One electron in SO₂³¹⁺, with neighbouring nuclei 0.8 bohr apart

Nuclei of charges 16, 8 and 8 are fixed at the corners of an equilateral triangle of side 0.8 bohr. In atomic units and in the continuum, an electron has h = −∇²/2 − Σ Zₖ/rₖ. Bound its lowest level E.

Final and intermediate bounds are rounded outwards (lower ones down, upper ones up), with their coefficients rounded in the safe direction. Gaps come from the printed bounds.

1. The united atom. With kinetic shares 1/2, 1/4, 1/4, h is an average of atoms of charge 32, so E ≥ −32²/2 = −512.

2. A ball around each nucleus. For any vector field F, −∇² ≥ div F − F². Take F outward, of size Z(1 − x²) with x = r/a, in disjoint balls of radius a, and zero outside. In a ball that leaves the potential −W, with W ≤ Z²(1 − x²)²/2 + 2Zx/a + Σ Zₖ/(dₖ − ax), summed over the other nuclei at distances dₖ. That sum is convex, so it lies below its chord. The resulting quartic is convex for x ≥ 0.6, and below that x² − x⁴/2 ≥ 0.82x². Outside the balls the attraction is harmonic, so it peaks on a surface, where it's below W. Hence E ≥ −max W.
Nucleus 1, a = 0.48: the chord runs from 16/0.8 = 20 to 16/0.32 = 50, so
W ≤ 148 + 96.67x − 256x² + 128x⁴ ≤ max(148 + 96.67²/(4·209.92), 116.67) ≤ 159.2.
Nuclei 2 and 3, a = 0.32: the chord runs from 24/0.8 = 30 to 24/0.48 = 50, so
W ≤ 62 + 70x − 64x² + 32x⁴ ≤ max(62 + 0.6·70 − 0.36·52.48, 100) = 100.
So E ≥ −159.2.

3. A trial state. Put e^(−s) at nucleus 1, with s = 16r. Its kinetic energy is (1/2)·16², and its potential is 16·v(s), with v = 1/s − (1/s + 1)e^(−2s).
Charge 16 at the centre: v = 1.
Charge 16 at distance 0.8: s = 12.8 and v ≥ 0.078124.
So E ≤ (1/2)·16² − 16·(16 + 16·0.078124) ≤ −147.9.

Result: −159.2 ≤ E ≤ −147.9. Relative to the trial state's total binding, 147.9, the gaps are 246% (united atom) and 7.6% (balls). The nuclei repel by 320/0.8 = 400, so the total is at least 240.8, above the −128 of separated nuclei.

Second case. Nuclei of charges 16, 8 and 8 are fixed at the corners of an equilateral triangle of side 1.65 bohr.

1. The united atom. As in the last case.

2. A ball around each nucleus.
Nucleus 1, a = 0.9075: the chord runs from 16/1.65 ≤ 9.697 to 16/0.7425 ≤ 21.55, so
W ≤ 137.697 + 47.12x − 256x² + 128x⁴ ≤ max(137.697 + 47.12²/(4·209.92), 56.817) ≤ 140.4.
Nuclei 2 and 3, a = 0.7425: the chord runs from 24/1.65 ≤ 14.55 to 24/0.9075 ≤ 26.45, so
W ≤ 46.55 + 33.45x − 64x² + 32x⁴ ≤ max(46.55 + 33.45²/(4·52.48), 48) ≤ 51.9.
So E ≥ −140.4.

3. A trial state. Put e^(−s) at nucleus 1, with s = 16r. Its kinetic energy is (1/2)·16², and its potential is 16·v(s), with v = 1/s − (1/s + 1)e^(−2s).
Charge 16 at the centre: v = 1.
Charge 16 at distance 1.65: s = 26.4 and v ≥ 0.037878.
So E ≤ (1/2)·16² − 16·(16 + 16·0.037878) ≤ −137.6.

Result: −140.4 ≤ E ≤ −137.6. Relative to the trial state's total binding, 137.6, the gaps are 272% (united atom) and 2.0% (balls). A Gaussian basis gives −137.7 (uncertified), 2.7 above the lower bound and 0.1 below the upper. The nuclei repel by 320/1.65 ≥ 193.9, so the total is at least 53.5, above the −128 of separated nuclei.

Third case. Nuclei of charges 16, 8 and 8 are fixed at the corners of an equilateral triangle of side 2 bohr.

1. The united atom. As in the last case.

2. A ball around each nucleus.
Nucleus 1, a = 1.2: the chord runs from 16/2 = 8 to 16/0.8 = 20, so
W ≤ 136 + 38.67x − 256x² + 128x⁴ ≤ max(136 + 38.67²/(4·209.92), 46.67) ≤ 137.8.
Nuclei 2 and 3, a = 0.8: the chord runs from 24/2 = 12 to 24/1.2 = 20, so
W ≤ 44 + 28x − 64x² + 32x⁴ ≤ max(44 + 28²/(4·52.48), 40) ≤ 47.8.
So E ≥ −137.8.

3. A trial state. Put e^(−s) at nucleus 1, with s = 16r. Its kinetic energy is (1/2)·16², and its potential is 16·v(s), with v = 1/s − (1/s + 1)e^(−2s).
Charge 16 at the centre: v = 1.
Charge 16 at distance 2: s = 32 and v ≥ 0.031249.
So E ≤ (1/2)·16² − 16·(16 + 16·0.031249) ≤ −135.9.

Result: −137.8 ≤ E ≤ −135.9. Relative to the trial state's total binding, 135.9, the gaps are 277% (united atom) and 1.4% (balls). A Gaussian basis gives −136.0 (uncertified). The nuclei repel by 320/2 = 160, so the total is at least 22.2, above the −128 of separated nuclei.